A two-dimensional acceptor with heavy–light hole mixing

In effective atomic units H = ½p² + 0.2[(p_x² − p_y²)σ_x + 2p_xp_yσ_y] − ½σ_z − 1/r, with Pauli matrices σ for the two hole subbands. Enclose E, the second level with F_z = L_z + σ_z = 0, in the 2D continuum.

Bounds are rounded outwards (lower ones down, upper ones up), and each ε up to which W ≥ 0 is proved is rounded down. Gaps and percentages come from the printed numbers.

The bands' inverse masses are 0.6 and 1.4. At p = 0 the states σ_z = 1, −1 have energies −0.5 and 0.5, so the lowest edge is E₀ = −0.5. The kinetic energy is ½p·Gp for a 4×4 matrix G, whose symmetric choice has eigenvalues 0.2, 1 (×2) and 1.8. The momenta commute, so 0.4iε_abσ_z can be added to G_ab for free, which makes them 0.6 (×3) and 2.2.

The kinetic energy is at least 0.3p², and the sector's second Coulomb level has n = 3/2, so E ≥ −1/(2·0.6·1.5²) − 0.5 ≥ −0.87038.

To prove E ≥ ε, show that H − ε has at most one negative eigenvalue. For a share t of the kinetic energy, write H − ε = [t(p² + λ²)/2 − 1/r] + W. The bracket is diagonal in the Sturmians, which are Coulomb functions with the common exponent λ and ⟨1/r⟩ = 1. Its entries are tλn − 1, with n = radial nodes + |m| + ½, so only the first few are negative. W is a sum of squares ‖Xψ‖². Projecting each Xψ on a few Sturmians can only lower it, and leaves a finite matrix (Bazley–Fox).

Take t = 0.59, λ = 0.74 and ε = −0.66155, so that W = ½p·(G − 0.59)p + diag(0.000008, 1.000008). Drop the last term, which is positive. Let c₁ to c₈ be ψ's coefficients on (n, m, spin) = (3/2, 1, ↓), (3/2, −1, ↑), (5/2, 1, ↓), (5/2, −1, ↑), (7/2, 1, ↓), (7/2, −1, ↑), (9/2, 1, ↓), (9/2, −1, ↑). The bracket is nonnegative on all others, and on these it gives
  −0.3451c₁² − 0.3451c₂² + 0.0915c₃² + 0.0915c₄² + 0.5281c₅² + 0.5281c₆² + 0.9647c₇² + 0.9647c₈².
Projected on n ≤ 7/2, the term in p·(G − t)p adds
  0.2274(c₁ + 0.9764c₂ + 0.5755c₃ + 0.5637c₄ − 0.004651c₅ − 0.002573c₇)²
  + 0.01060(c₂ + 0.03934c₃ + 0.5371c₄ + 0.09737c₅ − 0.09972c₆ + 0.05387c₇ − 0.05517c₈)²
  + 0.3024(c₃ + 0.9789c₄ + 0.7012c₅ + 0.6923c₆ − 0.004546c₇ + 7.611e-5 c₈)²
  + 0.01262(c₄ + 0.1400c₅ + 0.5642c₆ + 0.1084c₇ − 0.1107c₈)²
  + 0.3759(c₅ + 0.9852c₆ + (√15/5)c₇ + 0.7632c₈)²
  + 0.01102(c₆ + (√15/5)c₈)²
  + 0.1499(c₇ + (80/81)c₈)²
  + 0.003677(c₈)².
The sum has the diagonal −0.118, −0.118, 0.469, 0.469, 1.05, 1.05, 1.34, 1.34. Eliminating c₈ down to c₁ gives the pivots 1.34, 1.24, 0.956, 0.770, 0.405, 0.174, −0.165, 0.020. With only one negative pivot, E ≥ −0.66155.

Now every square is projected on n ≤ N + 1. The upper bound is Rayleigh–Ritz's on n ≤ N, with its own λ, and both are checked in interval arithmetic.
N | functions | λ | t | lower | upper | gap/binding | seconds, given λ
3/2 | 2 | 0.6 | 0.59 | −0.619 | 0.29 | 10 | 0.06
5/2 | 4 | 0.55 | 0.598 | −0.5916 | −0.5821 | 0.11 | 0.05
7/2 | 6 | 0.55 | 0.58 | −0.5891 | −0.5859 | 0.037 | 0.05
11/2 | 10 | 0.55 | 0.58 | −0.58777 | −0.58749 | 0.0032 | 0.06
15/2 | 14 | 0.55 | 0.579 | −0.587668 | −0.587618 | 5.7e-4 | 0.09
21/2 | 20 | 0.55 | 0.579 | −0.587643 | −0.5876315 | 1.3e-4 | 0.06
29/2 | 28 | 0.4 | 0.599 | −0.58763269 | −0.587631885 | 9.2e-6 | 0.06
41/2 | 40 | 0.5 | 0.599 | −0.587631953 | −0.587631885 | 7.8e-7 | 0.06
The binding energy obeys 0.087631885 ≤ E₀ − E ≤ 0.087631953, and relative gaps use its lower end. The earlier lower bounds fall short of the best upper one by 323% (heaviest mass) and 84% (the worked projection).

At N = 21/2 and λ = 0.55, a small t leaves more Sturmians with tλn < 1, and a large t makes W ≥ 0 fail sooner:
t | 1/(tλ) | W ≥ 0 is proved up to ε = | lower
0.06 | 30.3 | −0.50908 | none found
0.1 | 18.2 | −0.51513 | none found
0.3 | 6.06 | −0.54538 | −0.58787
0.579 | 3.14 | −0.58758 | −0.587643
0.58 | 3.13 | −0.587725 | −0.5877251

The best Ritz function's moments (uncertified) are ⟨1/r⟩ ≈ 0.192, ⟨r⟩ ≈ 8.04, ⟨p²⟩ ≈ 0.233 and ⟨σ_z⟩ ≈ 0.983.

Other levels, bounded the same way:
sector | level | lower | upper | level − E ≥ | ≤
F_z = 1 | 1 | −2.76633 | −2.76605 | −2.17870 | −2.17841
F_z = 2 | 1 | −0.735798 | −0.735796 | −0.148167 | −0.148164
F_z = −1 | 1 | −1.85977 | −1.85934 | −1.27214 | −1.27170
F_z = 0 | 1 | −0.743156 | −0.743148 | −0.155525 | −0.155516

Varying the coefficient of −σ_z:
coefficient of −σ_z | E₀ | binding at least | at most
0 | 0 | 0.158730 | 0.158731
0.25 | −0.25 | 0.096510 | 0.096513
0.5 | −0.5 | 0.087631 | 0.087632
1 | −1 | 0.083598 | 0.083602
2 | −2 | 0.081754 | 0.081755